Two-mode Dicke model of 10 + 1 qubits

Qubits with Pauli matrices X, Y, Z form groups of N = 10 and 1, and Σₛ sums over group s. They couple to two untruncated modes through q = a + a†, q′ = b + b† and yₛ = ΣₛXᵢ/√Nₛ. In units of a's quantum,
H = a†a + 4b†b + 0.5Σ₁Zᵢ + Σ₂Zᵢ + 0.2qy₁ + 0.25qy₂ − 0.25q′y₁ + 0.3q′y₂.
Enclose the ground energy E over all spin sectors, and ⟨q²⟩.

Bounds and percentage ranges are rounded outwards (lower ends down, upper ends up), and product states' energies are rounded up. Gaps and percentage errors come from the printed numbers.

With |A|² = A†A, a†a = |a − a†|²/4 + q²/4 − 1/2, so the commuting coordinates x = (q, q′, y₁, y₂) have the potential xᵀKx/4, with K = [1, 0, 0.4, 0.5; 0, 4, −0.5, 0.6; 0.4, −0.5, 0, 0; 0.5, 0.6, 0, 0]. The qubits' splittings are Δ = 1, 2. If each group were an oscillator (Holstein–Primakoff), the squared frequencies would be the eigenvalues of diag(1, 4, 1, 2)(K + diag(0, 0, 1, 2)), so z⁴ − 22z³ + 100.46z² − 125.54z + 40.8008 = 0 and z ≈ 0.511, 1.24, 3.95, 16.3. The unrounded roots estimate E as (Σ√z − 8)/2 − 6 ≈ −6.07350. A product state with ⟨X⟩ = 0, 0, and each mode in its best Gaussian state, gives E ≤ −6.00000. Ritz's method on 10912 permutation-symmetric states about it gives E ≤ −6.07166, a gain of C ≈ 0.0717.

From below, subtract |A|²/4 for one operator A on each mode and each qubit, as if the ground state were a Gaussian in x.
For a: A = (a − a†) + 0.949q − 0.002q′ + 0.209y₁ + 0.172y₂. Its commutator leaves (0.949 − 1)/2 = −0.0255.
For b: A = 2(b − b†) − 0.005q + 1.992q′ − 0.202y₁ + 0.202y₂. Its commutator leaves (3.984 − 4)/2 = −0.008.
For a qubit of group 1: A = −icY + 1.007(X − y₁/√10) + (0.208q − 0.101q′ + 0.963y₁ + 0.002y₂)/√10. Its own X has the weight 1.007 + (0.963 − 1.007)/10 = 1.0026, so c = 1/1.0026 ≈ 0.997407 makes the commutator supply 0.5Z. In the sum over the group, Σ(X − y/√N)² = N − y² and its cross terms cancel, so the group costs 10(c² + 1.007²)/4 ≤ 5.02218.
For the single qubit: A = −icY + 0.236q + 0.139q′ + 0.002y₁ + 1.429y₂, with c = 2/1.429. Adding 1.454²(y₂² − 1)/4 = 0 makes its cost (c² + 1.454²)/4 ≤ 1.01824.
Let W's rows be the linear forms in x that end each A. What is left of K is
K + diag(0, 0, 1.007², 1.454²) − WᵀW = [0.000414, 0.000062, −0.000127, 0.000122; 0.000062, 0.00241, −0.000213, −0.000469; −0.000127, −0.000213, 0.002191, 0.000072; 0.000122, −0.000469, 0.000072, 0.001683].
That is positive semidefinite, with the nonzero pivots 4.1e-4, 0.0024, 0.0021, 0.0015, so E ≥ −0.0255 − 0.008 − 5.02218 − 1.01824 = −6.07392.

With more digits, and with parts of W left out:
restriction | lower bound | gap/C | time
no x in the modes' A (adiabatic) | −8.501 | 34 | 20 ms
W diagonal | −6.781 | 9.9 | 20 ms
no q or q′ in the qubits' A | −6.146 | 1.0 | 20 ms
no y in the modes' A | −6.184 | 1.6 | 20 ms
no restriction | −6.07213 | 0.0066 | 20 ms
The oscillator estimate is too low by 1.9% to 2.6% of C.

Re-optimized squares give H + 0.01q² ≥ −6.06086 and H − 0.01q² ≥ −6.08371. Subtracting E ≤ −6.07166 and dividing shows 1.08 ≤ ⟨q²⟩ ≤ 1.205 in the ground state, where a's vacuum has 1.

With one thing changed, and C taken afresh in each row:
change | product state's ⟨X⟩ | its energy | oscillator estimate | E | gap/C
mode–qubit couplings × 0.25 | 0, 0 | −6.0000000 | −6.0042884 | [−6.0042844, −6.0042824] | 4.7e-4
× 0.5 | 0, 0 | −6.000000 | −6.017371 | [−6.017299, −6.017272] | 0.0016
× 0.75 | 0, 0 | −6.00000 | −6.03996 | [−6.03957, −6.03943] | 0.0036
× 1.5 | 0, 0 | −6.0000 | −6.1880 | [−6.1776, −6.1743] | 0.019
× 2 | 0.433, 0.6 | −6.051 | unstable | [−6.409, −6.374] | 0.11
each N × 4 | 0, 0 | −24.00000 | −24.07350 | [−24.07314, −24.07299] | 0.0021
each N × 20 | 0, 0 | −120.000000 | −120.073498 | [−120.073427, −120.073395] | 4.4e-4